Anticommuting sets for the transverse-field Ising model on a tree of seven sites

Each site has a spin ½ with Pauli matrices X, Y, Z, and a string is a product of these. Enclose the lowest eigenvalue E₀ of
  (a) H = 4Z₁Z₂ + 4Z₂Z₃ + 4Z₂Z₄ + 4Z₄Z₅ + 4Z₄Z₆ + 4Z₆Z₇ − X₁ − X₂ − X₃ − X₄ − X₅ − X₆ − X₇
  (b) H = 2Z₁Z₂ + 2Z₂Z₃ + 2Z₂Z₄ + 2Z₄Z₅ + 2Z₄Z₆ + 2Z₆Z₇ − X₁ − X₂ − X₃ − X₄ − X₅ − X₆ − X₇

Bounds are rounded outwards (lower ones down, upper ones up). Percentages come from the rounded numbers as printed.

(a) Giving each term its own lowest eigenvalue, E₀ ≥ −31. These terms anticommute:
  Z₁Z₂ with X₁, X₂
  Z₂Z₃ with X₂, X₃
  Z₂Z₄ with X₂, X₄
  Z₄Z₅ with X₄, X₅
  Z₄Z₆ with X₄, X₆
  Z₆Z₇ with X₆, X₇
A sum Σ aP of mutually anticommuting strings squares to Σ a², so it is at least −√(Σ a²). Splitting the terms into such groups,
  −X₁ + 4Z₁Z₂ ≥ −√(1 + 16) = −√17
  −X₂ + 4Z₂Z₃ ≥ −√(1 + 16) = −√17
  −X₄ + 4Z₂Z₄ ≥ −√(1 + 16) = −√17
  −X₅ + 4Z₄Z₅ ≥ −√(1 + 16) = −√17
  −X₆ + 4Z₄Z₆ ≥ −√(1 + 16) = −√17
  −X₇ + 4Z₆Z₇ ≥ −√(1 + 16) = −√17
  −X₃ ≥ −1
and E₀ ≥ −1 − 6√17 ≥ −25.7387.

Putting a = ⟨P⟩ gives Σ⟨P⟩² ≤ 1 on any such set. These inequalities can be added with weights, even where the sets overlap. The weighted sets
  6 × {Z₁Z₂, X₁}
  1 × {Z₁Z₂, X₂}
  1 × {Z₂Z₃, X₂}
  6 × {Z₂Z₃, X₃}
  4 × {Z₂Z₄, X₂}
  3 × {Z₂Z₄, X₄}
  1 × {Z₄Z₅, X₄}
  6 × {Z₄Z₅, X₅}
  2 × {Z₄Z₆, X₄}
  5 × {Z₄Z₆, X₆}
  1 × {Z₆Z₇, X₆}
  6 × {Z₆Z₇, X₇}
add up to 7⟨Z₁Z₂⟩² + 7⟨Z₂Z₃⟩² + 7⟨Z₂Z₄⟩² + 7⟨Z₄Z₅⟩² + 7⟨Z₄Z₆⟩² + 7⟨Z₆Z₇⟩² + 6⟨X₁⟩² + 6⟨X₂⟩² + 6⟨X₃⟩² + 6⟨X₄⟩² + 6⟨X₅⟩² + 6⟨X₆⟩² + 6⟨X₇⟩² ≤ 42. By Cauchy–Schwarz, with each squared coupling divided by its coefficient in that sum,
  ⟨H⟩² ≤ 42·(16/7 + 16/7 + 16/7 + 16/7 + 16/7 + 16/7 + 1/6 + 1/6 + 1/6 + 1/6 + 1/6 + 1/6 + 1/6) = 625,
so E₀ ≥ −25.

For an upper bound, take these blocks side by side (unnormalized, with Z = 1 on ↑):
  |↑↑↓⟩ + |↓↑↑⟩ + 7|↓↑↓⟩ on sites 1, 2 and 3, with ⟨X₁⟩ = ⟨X₃⟩ = 14/51, ⟨X₂⟩ = 0, ⟨Z₂⟩ = 1, ⟨Z₁Z₂⟩ = ⟨Z₂Z₃⟩ = −49/51
  |↓↑↑⟩ + 6|↓↑↓⟩ on sites 4, 6 and 7, with ⟨X₄⟩ = ⟨X₆⟩ = 0, ⟨Z₄⟩ = ⟨Z₄Z₆⟩ = −1, ⟨X₇⟩ = 12/37, ⟨Z₆Z₇⟩ = −35/37
  6|↑⟩ + |↓⟩ on site 5, with ⟨X₅⟩ = 12/37, ⟨Z₅⟩ = 35/37
A term's mean is the product of its parts' means in the blocks. This gives ⟨H⟩ = 4·(−49/51) + 4·(−49/51) + 4·(−1) + 4·(−1)·(35/37) + 4·(−1) + 4·(−35/37) − 14/51 − 14/51 − 12/37 − 12/37 ≤ −24.4515.

Hence −25 ≤ E₀ ≤ −24.4515, a gap of 2.2% of the trial energy's depth below the spectrum's mean (at 0). Numerically (uncertified) E₀ ≈ −24.6437, so the lower bound has 65% of the slack. In the numerical ground state the sets have Σ⟨P⟩² ≈ 0.99, 0.94, 0.94, 0.99, 0.99, 0.99, 0.94, 0.99, 0.98, 0.99, 0.94, 0.99. Equality in the bound would need, among other things, ⟨X₄⟩ ≈ 0.28, ⟨X₂⟩ ≈ 0.28 and ⟨X₆⟩ ≈ 0.28, where that state has 0.09, 0.09 and 0.13.

(b) Term by term, E₀ ≥ −19. Grouping the terms,
  −X₂ + 2Z₁Z₂ ≥ −√(1 + 4) = −√5
  −X₃ + 2Z₂Z₃ ≥ −√(1 + 4) = −√5
  −X₄ + 2Z₂Z₄ ≥ −√(1 + 4) = −√5
  −X₅ + 2Z₄Z₅ ≥ −√(1 + 4) = −√5
  −X₆ + 2Z₄Z₆ ≥ −√(1 + 4) = −√5
  −X₇ + 2Z₆Z₇ ≥ −√(1 + 4) = −√5
  −X₁ ≥ −1
and E₀ ≥ −1 − 6√5 ≥ −14.4165.

The weighted sets
  6 × {Z₁Z₂, X₁}
  1 × {Z₁Z₂, X₂}
  1 × {Z₂Z₃, X₂}
  6 × {Z₂Z₃, X₃}
  4 × {Z₂Z₄, X₂}
  3 × {Z₂Z₄, X₄}
  1 × {Z₄Z₅, X₄}
  6 × {Z₄Z₅, X₅}
  2 × {Z₄Z₆, X₄}
  5 × {Z₄Z₆, X₆}
  1 × {Z₆Z₇, X₆}
  6 × {Z₆Z₇, X₇}
add up to 7⟨Z₁Z₂⟩² + 7⟨Z₂Z₃⟩² + 7⟨Z₂Z₄⟩² + 7⟨Z₄Z₅⟩² + 7⟨Z₄Z₆⟩² + 7⟨Z₆Z₇⟩² + 6⟨X₁⟩² + 6⟨X₂⟩² + 6⟨X₃⟩² + 6⟨X₄⟩² + 6⟨X₅⟩² + 6⟨X₆⟩² + 6⟨X₇⟩² ≤ 42. By Cauchy–Schwarz,
  ⟨H⟩² ≤ 42·(4/7 + 4/7 + 4/7 + 4/7 + 4/7 + 4/7 + 1/6 + 1/6 + 1/6 + 1/6 + 1/6 + 1/6 + 1/6) = 193,
so E₀ ≥ −√193 ≥ −13.8925.

For an upper bound, take these blocks side by side:
  |↑⟩ + 4|↓⟩ on site 1, with ⟨X₁⟩ = 8/17, ⟨Z₁⟩ = −15/17
  |↑↑↑⟩ + 7|↑↓↑⟩ + |↑↓↓⟩ + |↓↓↑⟩ on sites 2, 4 and 6, with ⟨X₂⟩ = ⟨X₄⟩ = ⟨X₆⟩ = 7/26, ⟨Z₂⟩ = ⟨Z₆⟩ = 25/26, ⟨Z₄⟩ = −25/26, ⟨Z₂Z₄⟩ = ⟨Z₄Z₆⟩ = −12/13
  |↑⟩ + 4|↓⟩ on site 3, with ⟨X₃⟩ = 8/17, ⟨Z₃⟩ = −15/17
  4|↑⟩ + |↓⟩ on site 5, with ⟨X₅⟩ = 8/17, ⟨Z₅⟩ = 15/17
  |↑⟩ + 4|↓⟩ on site 7, with ⟨X₇⟩ = 8/17, ⟨Z₇⟩ = −15/17
This gives ⟨H⟩ = 2·(−15/17)·(25/26) + 2·(25/26)·(−15/17) + 2·(−12/13) + 2·(−25/26)·(15/17) + 2·(−12/13) + 2·(25/26)·(−15/17) − 8/17 − 7/26 − 8/17 − 7/26 − 8/17 − 7/26 − 8/17 = −5821/442 ≤ −13.1696.

Hence −13.8925 ≤ E₀ ≤ −13.1696, a gap of 5.5% of the trial energy's depth below the spectrum's mean (at 0). Numerically E₀ ≈ −13.2852, so the lower bound has 84% of the slack. In the ground state the sets have Σ⟨P⟩² ≈ 0.98, 0.80, 0.80, 0.98, 0.96, 0.95, 0.80, 0.98, 0.91, 0.96, 0.81, 0.96. Equality in the bound would need, among other things, ⟨X₄⟩ ≈ 0.50, ⟨X₂⟩ ≈ 0.50 and ⟨X₆⟩ ≈ 0.50, where that state has 0.19, 0.20 and 0.29.